One electron on the bare nuclei of CH₂ClFO (SMILES OC(F)Cl)

The 6 nuclei of CH₂ClFO are fixed by this idealized Z-matrix, in bohr and degrees:
O1
C2 O1 2.65
F3 C2 2.55 O1 106
Cl4 C2 3.3 O1 109 F3 120
H5 O1 1.85 C2 103 F3 −45
H6 C2 2.05 O1 111 H5 −165
One nonrelativistic electron in ℝ³ has H = −½Δ − Σ Zᵢ/rᵢ in atomic units. We enclose the deepest levels of this ion, CH₂ClFO⁴¹⁺.

Bounds are rounded outwards (lower ones down, upper ones up). Percentages come from the printed numbers.

Near a nucleus Z, the other 5 attract by Φ + U₁ + U₂ + …, where the multipole Uₗ has the angular mean square (Mₗrˡ)²/(2l+1), so M₁ is the field. Its 1s level should be near e = −Z²/2 − Φ. Distances are shown rounded, but all sums use them unrounded.
F3: Φ = 8/4.15 + 6/2.55 + 17/4.85 + 1/4.15 + 1/3.79 ≈ 8.289, so e ≈ −48.789. The fields, 0.92 from C2, 0.72 from Cl4, 0.46 from O1, 0.070 from H6 and 1 more, combine to M₁ = 1.98; M₂ = 0.493 and M₃ = 0.146.
Cl4: Φ = 8/4.86 + 6/3.3 + 9/4.85 + 1/5.22 + 1/4.41 ≈ 5.738, so e ≈ −150.238. The fields, 0.55 from C2, 0.38 from F3, 0.34 from O1, 0.051 from H6 and 1 more, combine to M₁ = 1.26; M₂ = 0.276 and M₃ = 0.063.

Cutting space into disjoint balls and their exterior, with Neumann conditions, lowers every level. For a nucleus alone in a ball of radius d, the slopes of hydrogen's regular s and p solutions at Zd give floors, in units of Z²: Cl (d = 0.9) has its first two levels above −0.501×289 and −0.126×289; F (d = 1.1) has its first two levels above −0.501×81 and −0.142×81; O (d = 0.6) has no level under −0.509×64; C (d = 0.7) has no level under −0.522×36; H (d = 0.5) has no level under −3.056. In Cl4's ball the others attract by at most Σ Z/(distance − 0.9) ≈ 8/3.96 + 6/2.4 + 9/3.95 + 1/4.32 + 1/3.51, which rounds up to 7.4. The exterior's potential is harmonic, so it is lowest on some ball's surface. For each ball, here are that attraction, the floors under its first two levels, and the floor under the potential on its surface.
ball | others | first | second | surface
O1 | 10.6 | −43.2 | – | −24.0
C2 | 16.6 | −35.4 | – | −25.2
F3 | 12.0 | −52.6 | −23.6 | −20.2
Cl4 | 7.4 | −152.2 | −43.9 | −26.3
H5 (the worst H) | 14.2 | −17.3 | – | −16.2
So at most 2 levels lie under ρ = −43.9, set by Cl4's second level, and the ground energy is at least −152.2, against −882 for the united atom. The balls tried give no ρ a full hartree above the 1s levels of C and O, so those aren't enclosed.

With that count, Temple's lower bound lies about σ²/(−43.9 − e) under the energy of a trial function with variance σ². A plain 1s has σ² ≈ M₁²/Z² + 9M₂²/2Z⁴ + 45M₃²/Z⁶. The factor 1 + Σ Uₗ(1/(lZ²) + r/((l+1)Z)), over l ≤ L, cancels those multipoles and gains about 9M₁²/4Z⁴ + 15M₂²/2Z⁶ + 525M₃²/8Z⁸.
F3: σ² ≈ 1.98²/81 + 0.493²/1458 + 0.146²/11810 ≈ 0.049, and with every remainder bounded it is at most 0.049, costing 0.049/4.89 = 0.010. Polarizing gains 0.0013 + 3.4×10⁻⁶ + 3.2×10⁻⁸, and leaves σ² ≤ 0.00025, 1.7×10⁻⁵, 1.4×10⁻⁵ for L = 1, 2, 3.
Cl4: σ² ≈ 1.26²/289 + 0.276²/18560 + 0.063²/536390 ≈ 0.0055, and with every remainder bounded it is at most 0.0056, costing 0.0056/106 = 5.3×10⁻⁵. Polarizing gains 4.3×10⁻⁵ + 2.4×10⁻⁸ + 3.7×10⁻¹¹, and leaves σ² ≤ 4.5×10⁻⁶, 2.2×10⁻⁸, 1.4×10⁻⁸ for L = 1, 2, 3.

Lehmann's method treats the 2 functions together: if (H−λ)(H−ρ) is negative on the span of m of them, m levels lie between λ and ρ. Terms between sites are bounded by Cauchy–Schwarz. This and Ritz's upper bounds take 0.1 s of interval arithmetic. The table has each level's enclosure without polarization, its widths before rounding as L grows, and the best enclosure.
level | near | L=0 | widths at L=1, 2, 3 | best | width/Φ
1 | Cl4 | [−150.238348, −150.238295] | 4×10⁻⁸, 2×10⁻¹⁰, 1×10⁻¹⁰ | [−150.238338393, −150.238338392] | 2×10⁻⁸%
2 | F3 | [−48.7985, −48.7885] | 5×10⁻⁵, 3×10⁻⁶, 2×10⁻⁶ | [−48.789888, −48.789885] | 4×10⁻⁵%

To more digits F3's e is in [−48.7885358, −48.7885357], so level 2 lies between 0.00134 and 0.00136 below it. The balls' −152.2 was 1.3% too low.